Casimir bounds for Fe₆Ni₃ as a triangular cupola

Sites 1…6 are Fe³⁺ (s = 5/2); sites 7, 8, 9 are Ni²⁺ (s = 1). H = Σ J Sᵢ·Sⱼ over 15 bonds (model values, cm⁻¹):
J = 50 on 1–2, 1–6, 2–3, 3–4, 4–5, 5–6
J = 30 on 1–7, 2–7, 3–8, 4–8, 5–9, 6–9
J = 4 on 7–8, 7–9, 8–9
Bound E₀, the lowest of its 1,259,712 energies, by splitting H into solvable pieces.

Bounds are rounded outwards (lower ones down, upper ones up). Gaps, the slack and its shares come from the printed numbers.

If H is a sum of pieces, E₀ is at least the sum of their lowest eigenvalues. S(A) sums the spins on the sites A, so S(A)² = Σ s(s+1) + 2Σ Sᵢ·Sⱼ. Two such spins of sizes a and b, coupled to c (written a ⊗ b → c), have S(A)·S(B) = [c(c+1) − a(a+1) − b(b+1)]/2. Images are under the 6 symmetries generated by (1 2)(3 6)(4 5)(8 9) and (1 3 5)(2 4 6)(7 8 9).

Minimizing each bond, E₀ ≥ −6×50×(5/2)×(5/2 + 1) − 6×30×1×(5/2 + 1) − 3×4×1×(1 + 1) = −3279. That would need S₁·S(2,6,7) = −2×8.75 − 3.5 = −21, below its minimum −17.5.

A star is a site with some of its neighbours. A linear program shares the couplings among stars:
  2 S₇·S(1,2,8,9) ≥ −2×1×(7 + 1) = −16; likewise S₈·S(3,4,7,9) and S₉·S(5,6,7,8)
  25 S₁·S(2,6,7) ≥ −25×(5/2)×(6 + 1) = −437.5; likewise S₂·S(1,3,7), S₃·S(2,4,8), S₄·S(3,5,8), S₅·S(4,6,9) and S₆·S(1,5,9)
  3 S₇·S(1,2) ≥ −3×1×(5 + 1) = −18; likewise S₈·S(3,4) and S₉·S(5,6)
Pairs in several pieces get their full J: 2×25 = 50 on 1–2, 1–6; 25 + 3 + 2 = 30 on 1–7; 2×2 = 4 on 7–8 (and pairs equivalent by symmetry). So E₀ ≥ −3×16 − 6×437.5 − 3×18 = −2727. No weights do better: ⟨Sᵢ·Sⱼ⟩ = −8.25 on 1–2, 3–4, 5–6; −6.25 on 1–6, 2–3, 4–5; −3 on 1–7, 2–7, 3–8, 4–8, 5–9, 6–9; −1 on 7–8, 7–9, 8–9 obeys all such inequalities at this energy. But it makes S(1,2,7)² = 19.5 + 2×(−8.25 − 2×3) = −9, below its minimum 0.

Adding triangles:
  10 S₁·S(2,6) ≥ −10×(5/2)×(5 + 1) = −150; likewise S₂·S(1,3), S₃·S(2,4), S₄·S(3,5), S₅·S(4,6) and S₆·S(1,5)
  15 S(1,2,7)² ≥ 0; likewise S(3,4,8)² and S(5,6,9)²
  2 S(7,8,9)² ≥ 0
  30 S₁·S₆ ≥ −30×(5/2)×(5/2 + 1) = −262.5; likewise S₂·S₃ and S₄·S₅
Pairs in several pieces get their full J: 30 + 2×10 = 50 on 1–2, 1–6 (and pairs equivalent by symmetry). Subtract the squares' s(s+1) terms, 90×8.75 + 51×2 = 889.5. So E₀ ≥ −6×150 − 3×262.5 − 889.5 = −2577. Bicliques such as S(1,9)·S(6,7) gain nothing.

S(A)², S(B)² and S(A)·S(B) commute, so mixed pieces are solvable too, bonded or not:
  −2 S(7,8,9)·S(1…6) + 1.5 S(7,8,9)² + 2.5 S(1…6)² is least at 0 ⊗ 0 → 0: −2×0 + 1.5×0 + 2.5×0 = 0
  −S₁·S(3,5,8,9) + 0.25 S(3,5,8,9)² is least at 5/2 ⊗ 5 → 15/2: −12.5 + 0.25×30 = −5 [6 images]
  20 S₁·S(2,6,7) + 4.25 S(2,6,7)² is least at 5/2 ⊗ 5 → 5/2: 20×(−15) + 4.25×30 = −172.5 [6 images]
  −2.5 S₁·S(3,4,5) + 1.25 S(3,4,5)² is least at 5/2 ⊗ 5/2 → 5: −2.5×6.25 + 1.25×8.75 = −4.6875 [6 images]
  −6 S₁·S(3,5,9) + 1.25 S(3,5,9)² is least at 5/2 ⊗ 6 → 17/2: −6×15 + 1.25×42 = −37.5 [6 images]
Pairs in several pieces get their full J: 2×20 + 5 + 2×2.5 = 50 on 1–2, 1–6; 8.5 + 5 + 2×2.5 + 0.5 − 2×1 − 2×2.5 − 2×6 = 0 on 1–3; 5 − 2×2.5 = 0 on 1–4; 20 + 8.5 + 2.5 + 2×0.5 − 2 = 30 on 1–7; 2.5 + 0.5 − 1 − 2 = 0 on 1–8; 8.5 + 0.5 − 1 − 2 − 6 = 0 on 1–9; 3 + 2×0.5 = 4 on 7–8 (and pairs equivalent by symmetry). Subtract the squares' s(s+1) terms, 40.5×2 + 106.5×8.75 = 1012.875. So E₀ ≥ −6×5 − 6×172.5 − 6×4.6875 − 6×37.5 − 1012.875 = −2331.

Any state's mean energy bounds E₀ from above. A collinear state with 2, 4, 6, 7 down frustrates 2–7, 3–8, 5–9, 8–9 and gives −6×312.5 − 3×75 − 2×4 + 4 + 3×75 = −1879. In a coupled state Sᵢ acts as gᵢS(A) (projection theorem), with g = 1 at first. Joining A to B adds the energy K times the product S(A)·S(B), where K = Σ J gᵢgⱼ over the bonds between them:
  Align S(1,3) to 5: g = 1/2.
  Align S(4,6) to 5: g = 1/2.
  S(1,3) with S₂, 5 ⊗ 5/2 → 5/2: product (8.75 − 30 − 8.75)/2 = −15, K = 2×50×(1/2) = 50, energy −750; g scales by (30 − 15)/8.75 = 12/7 and −5/7.
  S₈ with S₉, 1 ⊗ 1 → 1: product (2 − 2 − 2)/2 = −1, K = 4, energy −4; g scales by 1/2 and 1/2.
  S(1,2,3) with S₅, 5/2 ⊗ 5/2 → 5: product (30 − 8.75 − 8.75)/2 = 6.25, K = 0, energy 0; g scales by 1/2 and 1/2.
  S₇ with S(8,9), 1 ⊗ 1 → 0: product (0 − 2 − 2)/2 = −2, K = 2×4×(1/2) = 4, energy −8.
  S(1,2,3,5) with S(4,6), 5 ⊗ 5 → 0: product (0 − 30 − 30)/2 = −30, K = 2×50×(3/7)×(1/2) + 2×50×(1/2)×(1/2) = 325/7, energy −9750/7.
So E₀ ≤ −750 − 4 − 8 − 9750/7 = −15084/7, with S = 0.

method | certified E₀ | relative gap to −2242.0
15 bonds | ≥ −3279.0 | 46%
+ 57 stars | ≥ −2727.0 | 22%
+ 4 triangles | ≥ −2577.0 | 15%
+ 3 bicliques | ≥ −2577.0 | 15%
25 pieces as above | ≥ −2331.0 | 4.0%
best mixed pieces found (0.2 s) | ≥ −2329.9 | 3.9%
SDP, ⟨O†O⟩ ≥ 0 for O linear in the spins (8 moments, <0.1 s) | ≥ −2691.1 | 20%
SDP, O quadratic (132 moments, <0.1 s) | ≥ −2263.1 | 0.94%
collinear | ≤ −1879.0 | 16%
coupled | ≤ −2154.8 | 3.9%
matrix-product state (79 multiplets kept, S = 0, 0.6 s) | ≤ −2242.0 | 0

Uncertified ⟨Sᵢ·Sⱼ⟩, averaged over images, in the matrix-product state (coupled state in brackets): −7.05 (−7.14) on 1–2, −7.33 (−7.14) on 1–6, −0.40 (0.00) on 1–7, −0.94 (−1.00) on 7–8. The last split's slack, −2242 + 2331 = 89, divides among its pieces by how far their means in that state (from unrounded correlations) exceed their minima:
piece | mean | minimum | share with images
20 S₁·S(2,6,7) + 4.25 S(2,6,7)² | −165.1 | −172.5 | 50%
−6 S₁·S(3,5,9) + 1.25 S(3,5,9)² | −32.7 | −37.5 | 32%
−2.5 S₁·S(3,4,5) + 1.25 S(3,4,5)² | −3.23 | −4.6875 | 10%
−S₁·S(3,5,8,9) + 0.25 S(3,5,8,9)² | −4.17 | −5 | 6%
−2 S(7,8,9)·S(1…6) + 1.5 S(7,8,9)² + 2.5 S(1…6)² | 2.2 | 0 | 2%